Diffusion coefficient of an exclusion process with neighbour-dependent hopping

Each site of an infinite chain is empty (0) or holds a particle (1). Strings of adjacent sites change at these rates:
0100 ⇌ 0010: 10 both ways
0101 ⇌ 0011: 1 both ways
1100 ⇌ 1010: 1 both ways
1101 ⇌ 1011: 2 both ways
In equilibrium the sites are independent, and 0, 1 have probabilities 1/4, 3/4. Particles are conserved, so there is no gap: if nothing else is conserved, hydrodynamics predicts that a wave of small wave number k relaxes at the rate Dk². Bound the Green–Kubo coefficient D.

Bounds are rounded outwards (lower ones down, upper ones up). Percentages come from the printed bounds, and the one after “at least” is rounded down.

The density is 3/4, and the particle number's variance per site is χ = 3/16. By the Varadhan–Spohn formula, Dχ is the infimum of ΣPc(d + δG)². The sum is over the forward moves, of probability P, rate c and particle displacement d, and δG is the change in any weighted count G of local patterns. G = 0 gives Dχ ≤ (3/256)(10) + (9/256) + (9/256) + (27/256)(2) = 51/128, so D ≤ 17/8.

Upper bounds. Let N count a pattern, with * for any site. Scaling one count optimally removes b²/A, where b = ΣPc·d·δG and A = ΣPc·δG². For G = N(1*11) − N(11*1), the flux Pc, in units of 1/32768, splits by (d, δG) as (1, −1): 945, (1, 0): 8088, (1, 1): 2781, (1, 2): 1242. The distinct gains from a pattern of up to 4 sites that contains no 0, alone or less its mirror image:
G | b | A | D ≤
N(1*11) | 135/2048 | 1323/8192 | 1.982
N(1*11) − N(11*1) | 135/1024 | 0.2653 | 1.776

Lower bounds. Take other reversible rates a, of either sign, on the same moves, such that forward minus backward rates in a window equal h(window less its last site) − h(window less its first). Then ΣPa·δG = 0 for every G, and Cauchy–Schwarz gives Dχ ≥ (ΣPad)²/Σ(Pa²/c).
With each rule padded to 4 sites, take a = 2 for 0100→0010, 3 for 0101→0011, 3 for 1100→1010, 4 for 1101→1011. Then h = 2[*1*] + [*11] − [1*1] + [11*], where brackets test a pattern. So Dχ ≥ (21/32)²/(237/160), and D ≥ 245/158.
With each rule padded to 6 sites, take a = 11 for 001000→000100, 8 for 001001→000101, 8 for 101000→100100, 5 for 101001→100101, 6 for 001010→000110, 7 for 001011→000111, 3 for 101010→100110, 4 for 101011→100111, 6 for 011000→010100, 3 for 011001→010101, 7 for 111000→110100, 4 for 111001→110101, 5 for 011010→010110, 6 for 011011→010111, 6 for 111010→110110, 7 for 111011→110111. Then h = 11[**1**] − 3[**1*1] − 5[**11*] + 4[**111] + 3[*1**1] + 2[*1*1*] − 4[*1*11] − 5[*11**] + 4[*111*] + 3[1**1*] − 3[1*1**] − 4[11*1*] + 4[111**]. So Dχ ≥ (69/64)²/(7899/2048), and D ≥ 1.607.

Optimizing over all patterns, or all such rates, within a window:
sites | independent choices of a | D ≥ | D ≤ | seconds
2 | – | – | 2.125 | 0.01
3 | – | – | 2.125 | <0.01
4 | 2 | 1.551 | 1.776 | 0.01
5 | – | – | 1.739 | 0.01
6 | 4 | 1.608 | 1.714 | 0.03
7 | – | – | 1.707 | 0.2
8 | 10 | 1.667 | 1.703 | 0.7
10 | 32 | 1.682 | – | 1

So 1.682 ≤ D ≤ 1.703, a width of 1.2% of the upper bound. The uncorrelated estimate G = 0 is too high by at least 24%. With the same rates at other densities (a on 8 sites, G on 7):
density | bound from G = 0 | D ≥ | D ≤
1/4 | 6.125 | 5.214 | 5.452
1/2 | 3.500 | 2.297 | 2.516
9/10 | 1.900 | 1.816 | 1.821
27/28 | 1.942 | 1.930 | 1.931